Error bounds on the quadrupole moment Θ_zz of HgH₂

HgH₂ is linear, in the order H–Hg–H along z. It has Hg–H = 1.66 Å. Ĥ is the Coulomb Hamiltonian of 4 electrons (18 more are frozen) in 22 orbitals: 3σg² 2σu² of Hartree–Fock (RHF) in def2-TZVP (whose core potential replaces a further 60 electrons, not counted in the labels), and the span of their 20 most occupied MP2 natural virtuals. Its rounded integrals define a finite-basis problem, not the continuum one. Energies are in mEh, with totals counted from E(RHF) = −153.650 Eh. The lowest Fock levels are 3σg −462, 2σu −396, 2πu 131, 4σg 240, 5σg 413 and 3σu 422. Percentages are uncertified weights of vectors in excitations i → a of the RHF determinant (only the largest are listed).

ψ is the lowest of 2743 ¹Ag states (in D₂h), and A is the quadrupole moment Θ_zz, ½Σq(3z² − r²) over all charges q, about the centre of nuclear charge (in ea₀²). Operators are projected on these states. Enclose ⟨A⟩ in ψ from the means E, a and standard deviations σ, Δ of Ĥ, A in trial states φ: the normalized Møller–Plesset wavefunctions through a given order. A sharp floor under the second level may be used. Bounds are rounded outwards. Widths are taken from the printed bounds; other table entries, intermediate steps and diagnostics use unrounded values.

As an exception, ratios quoted in the text come from the printed numbers. Bounds on sin θ and the margin after ± are rounded up, and the worst-case cos θ down.

The one-electron matrix of A has the rounded eigenvalues −17.91, −15.65, …, 2.98, 4.03, and the nuclei and frozen electrons add 15.70. Filling the unrounded ones from either end with 2 pairs gives A₋ = −51.5 ≤ A ≤ A₊ = 29.8. Shell by shell, RHF gives 15.699 (nuclei and frozen electrons) − 2×1.809 (3σg) − 2×8.520 (2σu) ≈ −4.96. The determinant's Δ² = 2×5.82² (2σu → 4σu) + 2×5.13² (3σg → 4σg) + 2×1.69² (3σg → 6σg) + 2×1.25² (2σu → 5σu) + 2×1.00² (2σu → 6σu) + … ≈ 11.5², and its σ² = 297² is 6.7% 2σu² → 4σg², 6.3% 3σg 2σu → 4πu 3πg and 5.9% 2σu² → 4πu². The second ¹Ag level (82% 3σg → 4σg), rounded down, is β = 358. A verified Cholesky factorization of Ĥ − β plus a rank-one term proves that only ψ lies below it (this step needs the whole matrix, and is not timed below).

Write ψ = φ cos θ + χ sin θ, with χ ⊥ φ. Any admixture of levels above β adds to the spread of φ's energy, so (Temple, Eckart) tan θ ≤ σ/(β − E), which for order 1 is 73.31/(358 + 44.3): at worst, sin θ = 0.1793 and cos θ = 0.9837. If B ⪰ 0 has mean b in φ, Cauchy–Schwarz gives ⟨B⟩ ≥ ⟨ψ|B|φ⟩²/b ≥ (b cos θ − Δ sin θ)²/b for a positive bracket (Weinhold). Here a = −4.92 and Δ = 11.08. For B = A + 51.5 the bracket is 46.58×0.9837 − 11.08×0.1793 = 43.83, so ⟨A⟩ ≥ −51.5 + 43.83²/46.58 ≈ −10.3. For B = 29.8 − A the bracket is 34.72×0.9837 − 11.08×0.1793 = 32.17, so ⟨A⟩ ≤ 29.8 − 32.17²/34.72 ≈ 0.0. Without Δ, the bound a ± (A₊ − A₋) sin θ = −4.92 ± 14.6 is 2.8 times as wide.

The same steps for each trial state, with the milliseconds taken to find it, give:
φ | dimension | ms | E | σ | a | Δ | sin θ ≤ | lower | upper
RHF | 1 | <0.1 | 0.0 | 297 | −4.96 | 11.5 | 0.638 | −34.1 | 19.0
order 1 | 162 | 5 | −44.3 | 73.3 | −4.92 | 11.1 | 0.180 | −10.3 | 0.0
order 2 | 2743 | 9 | −47.9 | 28.2 | −4.85 | 10.9 | 0.0693 | −6.6 | −3.1
order 3 | 2743 | 13 | −48.5 | 12.4 | −4.80 | 10.9 | 0.0305 | −5.5 | −4.1
order 4 | 2743 | 18 | −48.6 | 5.88 | −4.77 | 10.8 | 0.0145 | −5.09 | −4.44
order 6 | 2743 | 26 | −48.7 | 1.48 | −4.74 | 10.8 | 0.00364 | −4.82 | −4.66
order 8 | 2743 | 35 | −48.7 | 0.383 | −4.731 | 10.8 | 0.000943 | −4.752 | −4.710

The RHF value, −4.9586, is first excluded by order 6, and order 8 proves that correlation in this space raises ⟨A⟩ by 0.206 to 0.249 ea₀². ⟨A⟩ is negative, as order 2 is the first to prove. The width at order 8 is 18% of 0.230, the distance from RHF's −4.959 to the uncertified true −4.729.

Diagonalization (uncertified) gives E₀ = −48.68 and ⟨A⟩ = −4.7286, and locates the slack. For some of the trial states, the table compares the bound on sin θ that an exact E₀ would allow with the true value, and then shows what the error χ is made of and how much it changes ⟨A⟩:
φ | E − E₀ | Eckart's √((E − E₀)/(β − E₀)) | true sin θ | χ | cosine of χ and (A − a)φ | linear term, sin 2θ ⟨χ, Aφ⟩ | ⟨A⟩ − a
order 1 | 4.4 | 0.11 | 0.071 | 73% doubles | 0.11 | 0.18 | 0.19
order 2 | 0.75 | 0.044 | 0.032 | 62% doubles | 0.17 | 0.12 | 0.12
order 3 | 0.16 | 0.021 | 0.016 | 56% doubles | 0.20 | 0.068 | 0.069
order 4 | 0.040 | 0.0100 | 0.0080 | 53% doubles | 0.22 | 0.037 | 0.037
order 6 | 0.0027 | 0.0026 | 0.0021 | 51% doubles | 0.23 | 0.010 | 0.010

At order 2, the bound on sin θ is 2.2 times the truth: it allows for an error only 407 above E₀, while the root-mean-square excitation is 880. For order 2, (A − a)φ is 96% singles and χ mainly doubles, and taking the two as parallel overstates the linear term 5.9-fold.

With order 8's sin θ ≤ 0.000943, other observables are bounded too:
observable | range | RHF | a | Δ | lower | upper
electron repulsion, Σ1/r_ij over pairs of the 4 active electrons (in Eh) | [1.03, 5.17] | 1.7898 | 1.7019 | 0.379 | 1.7012 | 1.7027
spatial extent, Σr² over the 4 active electrons, about the centre of nuclear charge (in a₀²) | [15.8, 98.3] | 41.268 | 41.150 | 12.7 | 41.126 | 41.174